Weighted clusters for the spin-1/2 XXZ model on the hexaboride net, J = (1, 1), Δ = 2

Spins 1/2 sit on the infinite hexaboride net (octahedra joined into a cubic array). Its 3D cell has six sites (A1 to A6), and A3(1,0,0) is A3 shifted by (1,0,0) cells. Each cell's 15 bonds form two symmetry classes:
class 1, J₁ = 1: A1–A2, A1–A4, A1–A5, A1–A6, A2–A3, A2–A4, A2–A6, A3–A4, A3–A5, A3–A6, A4–A5, A5–A6 (making octahedra)
class 2, J₂ = 1: A1–A3(1,0,0), A2–A5(0,−1,0), A4–A6(0,0,1) (making dimers)
H = Σ J (SˣᵢSˣⱼ + SʸᵢSʸⱼ + Δ SᶻᵢSᶻⱼ) counts each bond once, with Δ = 2 and ħ = 1. Bound the ground-state energy per site, e.

Bounds are rounded outwards (lower ones down, upper ones up). Gaps and percentages come from the printed numbers.

Let t₁, t₂ be the means of ⟨SˣSˣ + SʸSʸ⟩ over each class and z₁, z₂ those of ⟨SᶻSᶻ⟩ over each class. Then e = 2t₁ + 0.5 t₂ + 4z₁ + z₂. One bond splits by its total Sᶻ, with levels −1, 0, 0.5. Term by term, e ≥ −(5/2) × 1 = −2.5000.

Any state bounds e from above. These repeat a unit along the given cell vectors, perhaps with commuting or disjoint gates on top, so that interval arithmetic can evaluate them on the infinite lattice.
optimized unit | repeated by | e ≤
twelve unentangled spins | (1,1,0) (1,0,1) (0,1,1) | −0.6 + 10⁻⁶
twelve spins with 30 commuting gates exp(−iθSᶻSᶻ), one a bond, in local axes | (1,1,0) (1,0,1) (0,1,1) | −0.7331
two 12-site clusters | (1,1,−2) (1,0,1) (0,1,1) | −0.7143
two 12-site clusters joined by six 4-site gates | (1,0,1) (1,0,−1) (0,2,0) | −0.7564

For Anderson's cluster bound, spread one cell's total couplings, 12 for t₁, 3 for t₂, 24 for z₁ and 6 for z₂, over the matching terms in a cluster, to make an operator W. Averaged over its symmetry copies, ⟨W⟩ = 6e in the ground state, so e ≥ λ/6 for its lowest eigenvalue λ. The weights can be tuned, and other terms added with weights that cancel over equivalent places, since neither changes that average. These are six of 43 clusters tried with tuned weights, each the best trade-off of bound and simplicity in its size range, except V, picked as a weaker contrast:
I, A1 with four of its five neighbours: A1, A3(1,0,0), A2, A4, A6
II, A1 with its five neighbours: A1, A3(1,0,0), A2, A4, A5, A6
III, a class-1 triangle with its six neighbours: A1, A2, A6, A3, A4, A5, A3(1,0,0), A4(0,0,−1), A5(0,−1,0)
IV, a class-1 square with its six neighbours and two further sites: A1, A2, A3, A5, A4, A6, A4(0,0,−1), A6(0,0,1), A1(−1,0,0), A2(0,1,0), A3(1,0,0), A5(0,−1,0)
V, a class-2 bond with its eight neighbours and two further sites: A1, A3(1,0,0), A2, A4, A5, A6, A2(1,0,0), A4(1,0,0), A5(1,0,0), A6(1,0,0), A3, A1(1,0,0)
VI, a class-1 square with its six neighbours and four further sites: A1, A2, A3, A5, A2(0,1,0), A4, A6, A5(0,−1,0), A1(−1,0,0), A3(1,0,0), A4(0,0,−1), A6(0,0,1), A1(0,−1,0), A3(0,−1,0)

The table has certified lower bounds on e, with the number of free weights in brackets. The gap is from a row's best bound to the best trial state's energy, relative to that energy's magnitude, 0.7564.
cluster | sites | bonds by class | equal weights | tuned weights | added pair terms | added four-site terms | gap | seconds
I | 5 | 5+1 | −1.1649 | −0.9206 (4) | −0.9161 (6) | −0.8943 (10) | 18% | 0.1
II | 6 | 8+1 | −1.1844 | −0.8797 (2) | none free | −0.8762 (3) | 16% | 0.4
III | 9 | 12+3 | −0.8739 | −0.8454 (4) | −0.8446 (6) | −0.8362 (111) | 11% | 3
IV | 12 | 12+6 | −0.8362 | none free | none free | none free | 11% | 0.6
V | 12 | 24+1 | −0.9868 | −0.8678 (4) | −0.8533 (6) | −0.8354 (28) | 10% | 6
VI | 14 | 14+6 | −0.9338 | −0.8329 (16) | −0.8303 (60) | not run | 9.8% | 37
On VI, tuned weights close 57% of the gap from −0.9338 and added pair terms 1.5%.

Number the sites of IV from 1 to 12. Equal weights put 1 for t₁ on 1–2, 1–4, 1–5, 1–6, 2–3, 2–5, 2–6, 3–4, 3–5, 3–6, 4–5, 4–6; 0.5 for t₂ on 1–11, 2–12, 3–9, 4–10, 5–8, 6–7; 2 for z₁ on 1–2, 1–4, 1–5, 1–6, 2–3, 2–5, 2–6, 3–4, 3–5, 3–6, 4–5, 4–6; 1 for z₂ on 1–11, 2–12, 3–9, 4–10, 5–8, 6–7. For total Sᶻ = 0, 1, 2, 3, 4, W's lowest levels are −5.0167, −4.7124, −4.4026, −4.1029, −2.3580, and no other sector goes below the least of them. Interval Cholesky factorization proves W ≥ −5.0168, so e ≥ −0.8362.

The best lower bound is the table's entry for VI with added pair terms, whose certificate isn't printed. So −0.8303 ≤ e ≤ −0.7564, which is 0.1564 to 0.2303 below the unentangled state's −0.6. Diagonalizing 12 sites with periods (1,1,0) (1,0,1) (0,1,1) gives an uncertified −0.8353, which the lower bound rules out for the infinite lattice.
uncertified mean | optimum of cluster VI | best trial state | difference × coefficient in e
t₁ | −0.1013 | −0.0804 | 0.0418
t₂ | −0.2764 | −0.2134 | 0.0315
z₁ | −0.0741 | −0.0744 | −0.0012
z₂ | −0.1930 | −0.1914 | 0.0016
The last column adds up to 0.0737, which differs from cluster VI's gap of 0.0739 owing to rounding.

Reusing cluster IV, without added terms, at other values of Δ gives these bounds, beside its uncertified means:
Δ | e ≥ | t₁ | t₂ | z₁ | z₂
0.5 | −0.5159 | −0.13 | −0.34 | −0.05 | −0.14
1 | −0.6093 | −0.12 | −0.32 | −0.06 | −0.16
1.5 | −0.7174 | −0.11 | −0.30 | −0.07 | −0.18
2.5 | −0.9621 | −0.09 | −0.28 | −0.08 | −0.21
3 | −1.0928 | −0.08 | −0.27 | −0.08 | −0.22
4 | −1.3635 | −0.07 | −0.27 | −0.08 | −0.23
Used as a trial state at another Δ, the original ground state has energy e + (2z₁ + 0.5 z₂)(Δ − 2), which can't be below that row's bound. Since e ≤ −0.7564, Δ = 4 gives 2z₁ + 0.5 z₂ ≥ (−1.3635 + 0.7564)/2 ≥ −0.304 and Δ = 0.5 gives 2z₁ + 0.5 z₂ ≤ (−0.5159 + 0.7564)/(−1.5) ≤ −0.160.